Delsarte–Yudin and Cohn–Woo three-point bounds for 9 particles on the sphere S² with the long-range repulsion −r

N = 9 classical particles lie on the unit sphere in ℝ³, and r is the chord between two. The energy E sums −r over all 36 pairs, and E₀ is its minimum.

Bounds are rounded outwards (lower ones down, upper ones up) after allowing for numerical error, which can move even a round value. The percentages that pairs and triples leave or close come from the printed bounds, and shares of the slack are rounded so that they add up.

With t = x·y = 1 − r²/2, a pair has f(t) = −(2 − 2t)^(1/2). The zonal polynomials of S² are P₁ = t, P₂ = (3t² − 1)/2, P₃ = (5t³ − 3t)/2, P₄ = (35t⁴ − 30t² + 3)/8, … By the addition theorem, each structure factor S_k = 1 + (2/9) Σ_pairs P_k(t) is a sum of squares. For h = Σ c_k P_k,
E = 40.5 c₀ − 4.5 h(1) + Σ_pairs (f − h) + 4.5 Σ_(k≥1) c_k S_k,
so E₀ ≥ 40.5 c₀ − 4.5 h(1) if h ≤ f and c₁, c₂, … ≥ 0.

Where should h touch f? The uniform moments are ⟨t^j⟩ = 0, 1/3, 0, 1/5, … If S₁ to S_m vanished, a particle's 8 partners would have Σ t^j = 9⟨t^j⟩ − 1 = −1, 2, −1, 4/5, … up to j = m. Rule m, the Gauss or Radau quadrature for these sums, puts w partners at each root t of a polynomial. As f's derivatives are nonnegative, its Hermite interpolant there is an h ≤ f. Each has c_k ≥ 0, and proves E₀ ≥ 4.5 Σ w f. The last column is the rule's own 1 + Σ w P_(m+1)(t), which no real configuration can make negative. All entries are calculated from the unrounded t and w.
m | polynomial | t (w) | f(t) | lower bound | S_(m+1)
1 | 8t + 1 | −1/8 (8) | −1.500 | −54.01 | −2.8
2 | (t + 1)(7t − 1) | −1 (1.88), 1/7 (6.13) | −2.000, −1.309 | −52.963 | −2.1
3 | 5t² + 2t − 1 | −0.690 (3.39), 0.290 (4.61) | −1.838, −1.192 | −52.7606 | 0
The rule for m = 4 is the same. Rule 3 has S₅ = 3.8, S₆ = 1.2, S₇ = −0.71, S₈ = 1.0, S₉ = 0.57. Imposing S_k ≥ 0 up to k = 16 gives −52.7542.

For an explicit h of degree 3, round the nodes to −0.7, −0.7, 0.3, 0.3 (doubled where h is tangent). Calculated unrounded and shown to 5 decimals, f's divided differences are
order 0: −1.84391, −1.84391, −1.18322, −1.18322
order 1: 0.54233, 0.66069, 0.84515
order 2: 0.11837, 0.18446
order 3: 0.06609
h = −1.84391 + 0.54233(t + 0.7) + 0.11837(t + 0.7)² + 0.06609(t + 0.7)²(t − 0.3)
= −1.416 + 0.71267t + 0.19107t² + 0.06609t³
= −1.35231 + 0.75232 P₁ + 0.12738 P₂ + 0.02644 P₃.
Here f − h = (t + 0.7)²(t − 0.3)² f⁽⁴⁾(ξ)/24 ≥ 0, h(1) = −0.44617 and E₀ ≥ −52.761.

Could real particles follow rule 3? Call its shells A, B. The polynomials ℓ_a = Σ ℓ_ak P_k that are 1 on shell a and 0 on the others are 0.2959 − 1.0206 P₁, 0.7041 + 1.0206 P₁. Sums of their products would be uniform averages, so a pair in shell c, at t, would carry 9 Σ ℓ_ak ℓ_bk P_k(t)/n_k − ℓ_a(1)δ_bc − ℓ_b(1)δ_ac triangles with the other sides a and b, where n_k = 1, 3 counts harmonics. The table uses the unrounded t and ℓ.
ab on c | Gram determinant | count
AA on A | −1.085 | 0.081
AB on A | 0.24 | 2.306
BB on A | 0.24 | 2.306
AA on B | 0.24 | 1.694
AB on B | 0.24 | 1.694
BB on B | 0.797 | 1.919
The count is positive, although a negative determinant forbids the triangle, for AA on A. About one particle, each of its B partners would see others at azimuthal cosines −0.845 (×1.694), 0.225 (×1.919), so (from the unrounded values) their structure factors on S¹ would start 0, 0, 0, 1.11, 4.35, −1.04, first negative at k = 6.

For three distinct particles x, y, z let u = x·y, v = x·z, p = y·z − uv and q = (1 − u²)(1 − v²). The zonal polynomials of the azimuths about x become Q₀ = 1, Q₁ = p, Q₂ = 2p² − q, Q₃ = 4p³ − 3pq, Q₄ = 8p⁴ − 8p²q + q², Q₅ = 16p⁵ − 20p³q + 5pq², … Averaged over triples, M_k[i, j] = 7⟨u^i v^j Q_k⟩ + ⟨u^(i+j) (1 − u²)^k⟩ is positive semidefinite, by the same addition theorem, and the Gram determinant requires q ≥ p². A semidefinite program adds this up to total degree D, and interval arithmetic verifies its bound.
D | moments | nearest shells t (w) with w > 0.06, uncertified | lower bound | seconds
6 | 22 | −0.74 (2.6), −0.42 (1), 0.3 (4.4) | no gain | 0.3
8 | 40 | −0.74 (2.6), −0.46 (0.8), −0.18 (0.3), 0.31 (4.3) | −52.75354 | 0.7
10 | 66 | −0.74 (2.5), −0.52 (0.8), 0.05 (1.1), 0.33 (3.6) | −52.74679 | 1.6
12 | 101 | …, −0.57 (0.7), −0.2 (0.3), 0.11 (1), 0.33 (3.3), 0.46 (0.2) | −52.74467 | 1.3
14 | 146 | …, −0.69 (1.8), −0.42 (0.4), 0.002 (0.7), 0.26 (2), 0.37 (2) | −52.744251 | 13
16 | 203 | …, −0.51 (0.7), −0.15 (0.2), 0.1 (1), 0.31 (2.3), 0.38 (1.3) | −52.743935 | 28

The best of 1000 numerical descents has, numerically, the point group D3h and 2 kinds of site (6 + 3). Its pairs lie at t = −0.747 (×6), −0.711 (×6), −1/2 (×3), 0.011 (×3), 0.242 (×6), 0.356 (×12), where f = −1.869, −1.850, −1.732, −1.406, −1.232, −1.135 (at the unrounded t). Its verified energy gives −52.743935 ≤ E₀ ≤ −52.743634. Random positions average −48.000, so the correlation energy (the amount that the upper bound saves) is 4.744. Pairs alone leave 0.22% of the correlation energy. Triples close 0% of that at D = 6, 6.2% at D = 8, 70.1% at D = 10, 90.2% at D = 12, 94.2% at D = 14 and 97.2% at D = 16, leaving 0.0063%.

At D = 10 the gain over pairs (uncertified) falls to 26% without q ≥ p², 95% without M₀, 26% without M₁, 24% without M₂ and 86% without M₄. It stays above 95% without any one of M₃ and M₅. At D = 16, S₁ to S₇ are 0, 0.00035, 0.040, 0.23, 3.3, 1.0, 0.035 in the relaxed optimum (where 0 means under 10⁻⁴) and 0, 0.00029, 0.049, 0.20, 3.3, 1.1, 0.014 in the trial. On the trial, the certificate's slack comes from M₁ (42%), M₂ (23%), penalized triangles (19%), M₄ (8%) and smaller terms (8%). No pair's slack can exceed the gap, so interval bounds on it show that a ground state has every r ≥ 0.42.